Casimir inequalities for a spin-(½, 1, ½) Heisenberg strip with three sites, seven squares and seven pentagons per cell

Each cell n ∈ ℤ has spins aₙ, bₙ and cₙ of lengths ½, 1 and ½ (ħ = 1), and

H = Σₙ [4 (aₙ·cₙ + aₙ·aₙ₊₁ + cₙ·cₙ₊₁) + 3 (aₙ·bₙ₊₁ + bₙ·cₙ₊₁) + 2 (bₙ·bₙ₊₁ + cₙ·aₙ₊₂)].

Bound the ground-state energy per cell, e, in exact rationals by adding angular momenta.

Bounds and percentage ranges are rounded outwards (lower ends down, upper ends up), but a fraction's decimal after ≈ is rounded to the nearest. The gap and percentages come from the printed bounds.

Averaged over n, let x = ⟨aₙ·cₙ⟩, y = ⟨aₙ·aₙ₊₁ + cₙ·cₙ₊₁⟩/2, z = ⟨aₙ·bₙ₊₁ + bₙ·cₙ₊₁⟩/2, u = ⟨bₙ·bₙ₊₁⟩ and v = ⟨cₙ·aₙ₊₂⟩, so that e = 4x + 8y + 6z + 2u + 2v. A block here is two groups of spins, with one coupling inside each and one between them. The pairs in a group of total length A add up to [A(A + 1) − Σs(s + 1)]/2, and groups of lengths A ≥ B have a scalar product in [−B(A + 1), AB]. A block's lowest level, averaged over its images under the lattice's symmetries, is a linear inequality on the means, and a linear program combines these.

Single bonds give x ≥ −3/4, y ≥ −3/4, z ≥ −1, u ≥ −2 and v ≥ −3/4, so e ≥ −3 − 6 − 6 − 4 − 3/2 = −41/2 = −20.5.

Blocks of three spins:
- a₁·(c₁ + a₂) ≥ −½×(1 + 1), so x + y ≥ −1 (the last optimum had −3/2).
- c₁·(a₁ + a₃) ≥ −½×(1 + 1), so x + v ≥ −1 (was −3/2).
- a₁·(a₂ + b₂) ≥ −½×(3/2 + 1), so y + z ≥ −5/4 (was −7/4).
- b₂·(b₁ + b₃) ≥ −1×(2 + 1), so u ≥ −3/2 (was −2).
Then e = 2(x + y) + 2(x + v) + 6(y + z) + 2u ≥ −2 − 2 − 15/2 − 3 = −29/2 = −14.5. An optimal point is x = −1/2, y = −1/2, z = −3/4, u = −3/2, v = −1/2.

Blocks of four spins:
- a₁·(c₁ + a₂ + b₂) ≥ −½×(2 + 1), so x + y + z ≥ −3/2 (was −7/4).
- c₁·(a₁ + c₂ + a₃) ≥ −½×(3/2 + 1), so x + y + v ≥ −5/4 (was −3/2).
- c₂·(b₁ + a₂ + a₄) ≥ −½×(2 + 1), so x + z + v ≥ −3/2 (was −7/4).
- a₂·(a₁ + a₃ + b₃) ≥ −½×(2 + 1), so 2y + z ≥ −3/2 (was −7/4).
- b₂·(a₁ + b₁ + b₃) ≥ −1×(5/2 + 1), so z + 2u ≥ −7/2 (was −15/4).
Then e = 2(x + y + z) + (4/3)(x + y + v) + (2/3)(x + z + v) + (7/3)(2y + z) + (z + 2u) ≥ −3 − 5/3 − 1 − 7/2 − 7/2 = −38/3 ≈ −12.6667. An optimal point is x = −5/12, y = −5/12, z = −2/3, u = −17/12, v = −5/12.

Blocks of five spins:
- a₂·(a₁ + c₂ + a₃ + b₃) ≥ −½×(5/2 + 1), so x + 2y + z ≥ −7/4 (was −23/12).
- c₂·(b₁ + c₁ + a₂ + a₄) ≥ −½×(5/2 + 1), so x + y + z + v ≥ −7/4 (was −23/12).
- c₂·(c₁ + a₂ + c₃ + a₄) ≥ −½×(2 + 1), so x + 2y + v ≥ −3/2 (was −5/3).
- c₂·(b₁ + c₁ + c₃ + a₄) ≥ −½×(5/2 + 1), so 2y + z + v ≥ −7/4 (was −23/12).
- b₂·(a₁ + b₁ + b₃ + c₃) ≥ −1×(3 + 1), so z + u ≥ −2 (was −25/12).
Then e = (5/2)(x + 2y + z) + (x + y + z + v) + (1/2)(x + 2y + v) + (1/2)(2y + z + v) + 2(z + u) ≥ −35/8 − 7/4 − 3/4 − 7/8 − 4 = −47/4 = −11.75. An optimal point is x = −3/8, y = −3/8, z = −5/8, u = −11/8, v = −3/8.

Blocks of six spins:
- c₂·(b₁ + c₁ + a₂ + c₃ + a₄) ≥ −½×(3 + 1), so x + 2y + z + v ≥ −2 (was −17/8).
Then e = 2(x + 2y + z) + 2(x + 2y + z + v) + 2(z + u) ≥ −7/2 − 4 − 4 = −23/2 = −11.5. An optimal point is x = −3/4, y = −1/4, z = −1/2, u = −3/2, v = −1/4.

All two-group blocks of up to six among nine consecutive spins (ordered a₁, b₁, c₁, a₂, …), with 16 unknowns, give e ≥ −10.4056 from 16 inequalities, a separate certificate that is not printed.

From above, take products of blocks in which two groups at full length are coupled to their least total spin. The projection theorem gives the moments, and a bond between blocks has their product. Periods of 1, 2 and 3 cells were searched.
- Single spins, repeated every two cells: point a₁, b₁, c₂ up and c₁, a₂, b₂ down. Then x = −1/4, y = −1/4, z = (−2×1/2 + 2×1/2)/4 = 0, u = −1 and v = −1/4, so e ≤ −11/2 = −5.5.
- Pairs, repeated every two cells: couple a₁ with a₂ to a singlet, so that ⟨a₁·a₂⟩ = −3/4; point b₁, c₁ up and b₂, c₂ down. Then x = 0, y = (−3/4 + 0 − 2×1/4)/4 = −5/16, z = (2×0 − 2×1/2)/4 = −1/4, u = −1 and v = 0, so e ≤ −6.
- Up to four spins, repeated every two cells: couple a₁ with a₂ to a singlet, so that ⟨a₁·a₂⟩ = −3/4; couple b₁ + c₃ (spin 3/2) with b₂ + c₂ (spin 3/2) to a singlet, so that, for example, ⟨b₁·b₂⟩ = −5/3, ⟨b₁·c₂⟩ = −5/6 and ⟨c₂·c₃⟩ = −5/12. Then x = 0, y = (−3/4 + 2×0 − 5/12)/4 = −7/24, z = (2×0 − 2×5/6)/4 = −5/12, u = (−5/3 + 0)/2 = −5/6 and v = 0, so e ≤ −13/2 = −6.5.

Numerically, weighted clusters of 11 spins certify e ≥ −9.903 (0.5 s for the best cluster tried), and a matrix-product state of bond dimension 32 certifies e ≤ −9.175 (1 s). The gap between the rational bounds −10.4056 (from all two-group blocks) and −13/2 is 3.91, about 43% of |e| ≈ 9.175. By the numerical bounds, the rational lower bound's own error is 12 to 32% of that gap.

The matrix-product state has x = −0.157, y = −0.311, z = −0.583, u = −1.097 and v = −0.184 (uncertified). Its excess over −23/2, which includes its own error, is the sum of each inequality's slack times its multiplier:

inequality | slack | multiplier | product
x + 2y + z ≥ −7/4 | 0.388 | 2 | 0.776
x + 2y + z + v ≥ −2 | 0.454 | 2 | 0.908
z + u ≥ −2 | 0.320 | 2 | 0.640

These products, from the rounded means, add up to 2.324.

With coupling J on the u and v bonds, e = 4x + 8y + 6z + Ju + Jv. Leaving out the uncoupled pairs, the inequalities above give:

J | optimal x, y, z, u, v | e ≥
0 to 2 | −1/4, −1/4, −1, −1, −1/4 | −9 − (5/4)J
2 to 4 | −3/4, −1/4, −1/2, −3/2, −1/4 | −8 − (7/4)J
4 to 16 | −1/4, −1/4, −1/2, −3/2, −3/4 | −6 − (9/4)J